Ground-state bootstrap of an anharmonic well in a magnetic field

A spinless particle of unit mass and charge moves in ℝ³, with ħ = 1, in a uniform field B = 1 along z. H = ½(p − A)² + V, with A = ½B(−y, x, 0) and
  V = (x² + y² + z²) + 0.5(x² + y² + z²)² − 0.5xyz.
Bound the ground energy E₀ on both sides.

Bounds, including those on V and trial energies, are rounded outwards (lower ones down, upper ones up). Widths and growth factors come from the printed numbers, and keep two significant digits.

Expanded,
  H = 0.5p_x² + 0.5p_y² + 0.5p_z² − 0.5xp_y + 0.5yp_x + 0.5x⁴ + x²y² + x²z² + 0.5y⁴ + y²z² + 0.5z⁴ − 0.5xyz + 1.125x² + 1.125y² + z².
Means are averaged over the symmetries (x, y) → (−x, −y); (y, z) → (−y, −z) with complex conjugation; (x, y, z) → (y, −x, −z). The equations of motion are
  i[H, x] = p_x + 0.5y
  i[H, y] = p_y − 0.5x
  i[H, z] = p_z
  i[H, p_x] = 0.5p_y − 2x³ − 2xy² − 2xz² + 0.5yz − 2.25x
  i[H, p_y] = −0.5p_x − 2x²y − 2y³ − 2yz² + 0.5xz − 2.25y
  i[H, p_z] = −2x²z − 2y²z − 2z³ + 0.5xy − 2z
and stationarity gives
  O = xp_x: ⟨p_x²⟩ + 0.5⟨xp_y⟩ + 0.5⟨yp_x⟩ − 2⟨x⁴⟩ − 2⟨x²y²⟩ − 2⟨x²z²⟩ + 0.5⟨xyz⟩ − 2.25⟨x²⟩ = 0
  O = yp_y: ⟨p_y²⟩ − 0.5⟨xp_y⟩ − 0.5⟨yp_x⟩ − 2⟨x²y²⟩ − 2⟨y⁴⟩ − 2⟨y²z²⟩ + 0.5⟨xyz⟩ − 2.25⟨y²⟩ = 0
  O = zp_z: ⟨p_z²⟩ − 2⟨x²z²⟩ − 2⟨y²z²⟩ − 2⟨z⁴⟩ + 0.5⟨xyz⟩ − 2⟨z²⟩ = 0
No operator lowers the ground energy, so ⟨O†[H, O]⟩ ≥ 0:
  O = x − iy: −⟨xp_y⟩ + ⟨yp_x⟩ + 0.5⟨x²⟩ + 0.5⟨y²⟩ + 1 ≥ 0
  O = p_x + ip_y: −0.5⟨p_x²⟩ − 0.5⟨p_y²⟩ + 2⟨x³p_y⟩ − 2⟨x²yp_x⟩ + 2⟨xy²p_y⟩ + 2⟨xz²p_y⟩ − 2⟨y³p_x⟩ − 2⟨yz²p_x⟩ + 0.5⟨xzp_x⟩ − 0.5⟨yzp_y⟩ + 2.25⟨xp_y⟩ − 2.25⟨yp_x⟩ + 4⟨x²⟩ + 4⟨y²⟩ + 2⟨z²⟩ + 2.25 ≥ 0
  O = p_x − ip_y: 0.5⟨p_x²⟩ + 0.5⟨p_y²⟩ − 2⟨x³p_y⟩ + 2⟨x²yp_x⟩ − 2⟨xy²p_y⟩ − 2⟨xz²p_y⟩ + 2⟨y³p_x⟩ + 2⟨yz²p_x⟩ − 0.5⟨xzp_x⟩ + 0.5⟨yzp_y⟩ − 2.25⟨xp_y⟩ + 2.25⟨yp_x⟩ + 4⟨x²⟩ + 4⟨y²⟩ + 2⟨z²⟩ + 2.25 ≥ 0
  O = p_x − ix: −⟨p_x²⟩ + 0.5⟨xp_y⟩ − 0.5⟨yp_x⟩ − 2⟨x⁴⟩ − 2⟨x²y²⟩ − 2⟨x²z²⟩ + 0.5⟨xyz⟩ + 0.75⟨x²⟩ + ⟨y²⟩ + ⟨z²⟩ + 1.625 ≥ 0
  O = p_z − iz: −⟨p_z²⟩ − 2⟨x²z²⟩ − 2⟨y²z²⟩ − 2⟨z⁴⟩ + 0.5⟨xyz⟩ + ⟨x²⟩ + ⟨y²⟩ + ⟨z²⟩ + 1.5 ≥ 0
Products of x and p are Weyl-ordered.

The lowest Landau level and V ≥ −0.001, which a sum of squares proves, give E₀ ≥ 0.499. With mixed moments, H equals 2.57 + Σ v†Gv, where the positive pivots of G's Gaussian elimination show that it is a sum of squares:
  v = (y² + z², x², 1), G = [0.5, 0.4881, −0.387; 0.4881, 0.5, −0.384; −0.387, −0.384, 0.3166], pivots ≈ 0.50, 0.024, 0.015
    v†Gv = 0.5x⁴ + 0.9762x²y² + 0.9762x²z² + 0.5y⁴ + y²z² + 0.5z⁴ − 0.768x² − 0.774y² − 0.774z² + 0.3166
  v = (p_z, ixy, iz), G = [0.5, 0.06631, −0.941; 0.06631, 0.0238, −0.125; −0.941, −0.125, 1.774], pivots ≈ 0.50, 0.015, 0.0030
    v†Gv = 0.5p_z² + 0.0238x²y² − 0.25xyz + 1.774z² − 0.941
  v = (p_y, ip_x, ixz, iy, x), G = [0.5, −0.1284, 0.06408, −0.9736, −0.25; −0.1284, 0.5, 0, 0.25, 0.972; 0.06408, 0, 0.0238, −0.125, −0.00006; −0.9736, 0.25, −0.125, 1.899, 0.4868; −0.25, 0.972, −0.00006, 0.4868, 1.893], pivots ≈ 0.50, 0.47, 0.015, 0.0032, 0.0034
    v†Gv = 0.5p_x² + 0.5p_y² − 0.5xp_y + 0.5yp_x + 0.0238x²z² − 0.25xyz + 1.893x² + 1.899y² − 1.9456
So E₀ ≥ 2.57.

By themselves, squares O†O with O above weight 2 add nothing, since their leading terms can't cancel. They count in the rows that impose both ⟨O†O⟩ ≥ 0 and ⟨O†[H, O]⟩ ≥ 0. The weights are 1 for x, y and z and 2 for each momentum. The table has the least and greatest ⟨H⟩ that the constraints allow, for all O up to a weight, from exactly checked semidefinite duals. The width between them is relative to E₀ − min V ≈ 2.76.

constraints | free moments | lower | upper | width | seconds
squares only | 12 | 2.59 | none | — | 0.03
both, weight 2 | 12 | 2.59 | 3.03 | 0.16 | 0.04
both, weight 3 | 32 | 2.76345 | 2.778 | 0.0053 | 0.2
both, weight 4 | 68 | 2.7640644 | 2.764110 | 1.7×10⁻⁵ | 2
both, weight 5 | 135 | 2.76406592 | 2.76406594 | 7.2×10⁻⁹ | 21

A trial state with 24 oscillator states a mode gives E₀ ≤ 2.76406593. With constraints left out at weight 3, each bound's distance from the opposite end of the best interval, [2.76406592, 2.76406593], grows by the factor in brackets:

restriction | lower | upper
momenta appear in no product | 2.7598 (×6.9) | 3.01 (×18)
no O above weight 2 mixes variables | 2.7548 (×15) | 2.801 (×2.7)
⟨O†[H, O]⟩ ≥ 0 only to weight 2, stationarity kept | 2.59 (×280) | 3.03 (×19)
⟨O†O⟩ only to weight 2 | 2.59 (×280) | 3.03 (×19)

With ⟨H⟩ at most the trial state's energy, the constraints bound other means, beside uncertified values.

mean of | certified at weight 3 | an optimum with squares only
L = xp_y − yp_x | [−0.00021, 0.00049] | 0.00015
x² + y² | [0.4708, 0.4721] | 0.51
(x² + y²)² | [0.4256, 0.4292] | 0.26

The trial states (x + iy)ᵐ exp(−(x² + y²)/4v − z²/0.96) have energies
  m = 0: 0.25/v + 25417/30000 + 2.73v + 4v² ≤ 2.774 at v = 0.23
  m = 1: 0.5/v + 10417/30000 + 5.46v + 12v² ≤ 4.402 at v = 0.22
At B = 0, weight 3 and a trial state put the ground energy in [2.70377, 2.70445], so the diamagnetic shift is in [0.059615, 0.060296]. In other fields, at weight 3:

B | E₀ | ⟨xp_y − yp_x⟩
0.5 | [2.718, 2.734] | [−0.0022, 0.0028]
1.5 | [2.836, 2.849] | [−0.0014, 0.0030]
2 | [2.934, 2.946] | [−0.0010, 0.0029]